Closed-form bounds for a benzenoid C₃₃H₁₉ radical of eight rings in the Hubbard model

The molecule is C₃₃H₁₉, with the SMILES [CH]1C=C2C(=CC3=CC=CC4=C3C2=C2C=CC3=C(C5=CC=CC=C5C=C3)C2=C4)C2=CC=CC=C12. Its 33 carbons, numbered in that order, have one π orbital each, and the 40 bonds are 1–2–…–25, 26–27, 28–29–30–31–32–33, 1–33, 3–12, 4–28, 6–11, 10–27, 13–26, 16–25, 17–26, 18–23 and 28–33. The Hamiltonian is H = −t Σ hᵢⱼ + U Σ nᵢ↑nᵢ↓, where hᵢⱼ = Σσ (c†ᵢσ cⱼσ + h.c.) hops along a bond. Here t = 1 and U = 2.4, so energies are in units of t.

We bracket E₀, the lowest energy of this finite lattice model with 33 π electrons, from the bond graph and its spectrum. Working figures are rounded, while bounds come from interval arithmetic.

Bounds are rounded outwards (lower ones down, upper ones up), and working figures to the nearest. Gaps and percentages come from the printed bounds.

The graph is bipartite, with the 17 atoms 1, 3, 5, 7, 9, 11, 13, 15, 17, 19, 21, 23, 25, 27, 28, 30 and 32 on one sublattice and 16 on the other, so by Lieb's theorem the ground state has spin 1/2. Its adjacency matrix A has one zero eigenvalue, and the others are ±x, where y = x² solves y¹⁶ − 40y¹⁵ + 719y¹⁴ − … + 7232 = 0. So x = 2.624783, 2.435422, 2.252956, 2.003598, 1.822216, 1.693405, 1.478624, 1.414214, 1.344558, 1.214358, 1.102759, 1.078237, 0.883178, 0.719501, 0.673420 and 0.549765. Dropping the repulsion gives E₀ ≥ −2Σx ≥ −46.582.

At half filling the repulsion equals 1.2Σ(nᵢ − 1)². Give each atom all of its repulsion and half of each hop. Its d neighbours act as one orbital with hopping √d/2, so that star's lowest energy is 0.6 − √(0.36 + d). With 19 of degree 2 and 14 of degree 3, E₀ ≥ −19×0.9363 − 14×1.2331 = −35.0531.

Langer and Mattis's bound splits H − 19.8 by spin, into two copies of Tσ + 0.6Σsᵢ(nᵢσ − ½), where Tσ is one spin's hopping and sᵢ = 2nᵢ,−σ − 1 = ±1 is conserved. With s the diagonal matrix of those signs, each is at least −½tr√(A² + 0.36 − 0.6(As + sA)). Changing sign on one sublattice reverses only the last term, so by concavity it can be dropped:
E₀ ≥ 19.8 − tr√(A² + 0.36) ≈ 19.8 − 2(2.6925 + 2.5082 + 2.3315 + 2.0915 + 1.9185 + 1.7966 + 1.5957 + 1.5362 + 1.4724 + 1.3545 + 1.2554 + 1.2339 + 1.0677 + 0.9368 + 0.9019 + 0.8138) − 0.6 = −31.8142, and the certified bound is E₀ ≥ −31.815.

Counting closed walks avoids the eigenvalues. From tr A² = 80, Jensen's inequality gives E₀ ≥ 19.8 − 33√(80/33 + 0.36) ≥ −35.264. The graph has 40 bonds, 61 two-bond paths, 95 three-bond paths, 14 three-armed stars and eight 6-cycles, so tr A⁴ = 2×40 + 4×61 = 324 and tr A⁶ = 2×40 + 12×61 + 6×95 + 12×14 + 12×8 = 1646. The Gauss rule with these moments of y = x² has nodes at the roots of 2146y² − 14199y + 13352, 1.13507 and 5.48142, with weights 23.21188 and 9.78812. It can only overestimate √(y + 0.36), whose fourth derivative is negative, so E₀ ≥ −32.239, which recovers 88% of the 3.449 that Jensen lost.

For upper bounds, let the two spins fill the negative levels of −A with opposite staggered potentials ±Δ. At Δ = 0.4, with ω = √(x² + Δ²), each eigenvalue ±x contributes −x²/ω to the hopping energy and Δ/ω to the total staggered moment.

x | eigenvalues | ω | x²/ω | Δ/ω
2.624783 | 2 | 2.65509 | 2.59482 | 0.15065
2.435422 | 2 | 2.46805 | 2.40323 | 0.16207
2.252956 | 2 | 2.28819 | 2.21826 | 0.17481
2.003598 | 2 | 2.04314 | 1.96482 | 0.19578
1.822216 | 2 | 1.86560 | 1.77984 | 0.21441
1.693405 | 2 | 1.74001 | 1.64805 | 0.22988
1.478624 | 2 | 1.53177 | 1.42732 | 0.26114
1.414214 | 2 | 1.46969 | 1.36083 | 0.27217
1.344558 | 2 | 1.40280 | 1.28873 | 0.28514
1.214358 | 2 | 1.27854 | 1.15340 | 0.31286
1.102759 | 2 | 1.17306 | 1.03667 | 0.34099
1.078237 | 2 | 1.15004 | 1.01092 | 0.34781
0.883178 | 2 | 0.96954 | 0.80451 | 0.41257
0.719501 | 2 | 0.82321 | 0.62886 | 0.48590
0.673420 | 2 | 0.78326 | 0.57898 | 0.51069
0.549765 | 2 | 0.67988 | 0.44455 | 0.58834
0.000000 | 1 | 0.40000 | 0.00000 | 1.00000

The hopping energy is −44.68758, and the moment per atom is m = 0.330013. Each atom's double occupancy is (1 − mᵢ²)/4, and uneven moments only lower the total, so this spin-density wave's repulsion is at most 19.8(1 − m²) ≈ 17.64361, and E₀ ≤ −27.043. A self-consistent unrestricted determinant reaches −27.099, with |n↑ − n↓| = 0.46 (27), 0.45 (5), 0.43 (7, 9), 0.38 (1, 15), 0.36 (24), 0.35 (2, 8, 14, 25), 0.33 (22, 32), 0.32 (19, 29), 0.30 (20, 30), 0.29 (12, 17, 21, 31), 0.28 (3, 13), 0.27 (4), 0.26 (6, 10, 26), 0.25 (28), 0.24 (11, 16), 0.23 (18, 33) and 0.22 (23) on the atoms in brackets.

A product of singlets puts the six-electron ground state on the hexagons {3, 4, 5, 6, 11, 12}, {13, 14, 15, 16, 17, 26}, {18, 19, 20, 21, 22, 23} and {28, 29, 30, 31, 32, 33} (at most −4.9928 each) and the two-electron one on 1–2, 8–9, 10–27 and 24–25 (1.2 − √5.44 = −1.1324 each), and leaves one electron on atom 7. The other 12 bonds average to zero, so E₀ ≤ −24.500.

With the unrestricted determinant, −31.815 ≤ E₀ ≤ −27.099, a gap of 17% of that state's binding energy from separate atoms. The ground state is also a trial state at any other U′, with energy E₀ + (U′ − 2.4)D, where D = Σ⟨nᵢ↑nᵢ↓⟩. Langer and Mattis's bound is −46.582 at U′ = 0 and −19.331 at U′ = 6.5, so (−19.331 + 27.099)/4.1 ≤ D ≤ (−27.099 + 46.582)/2.4. The mean double occupancy D/33 therefore lies between 0.057 and 0.246.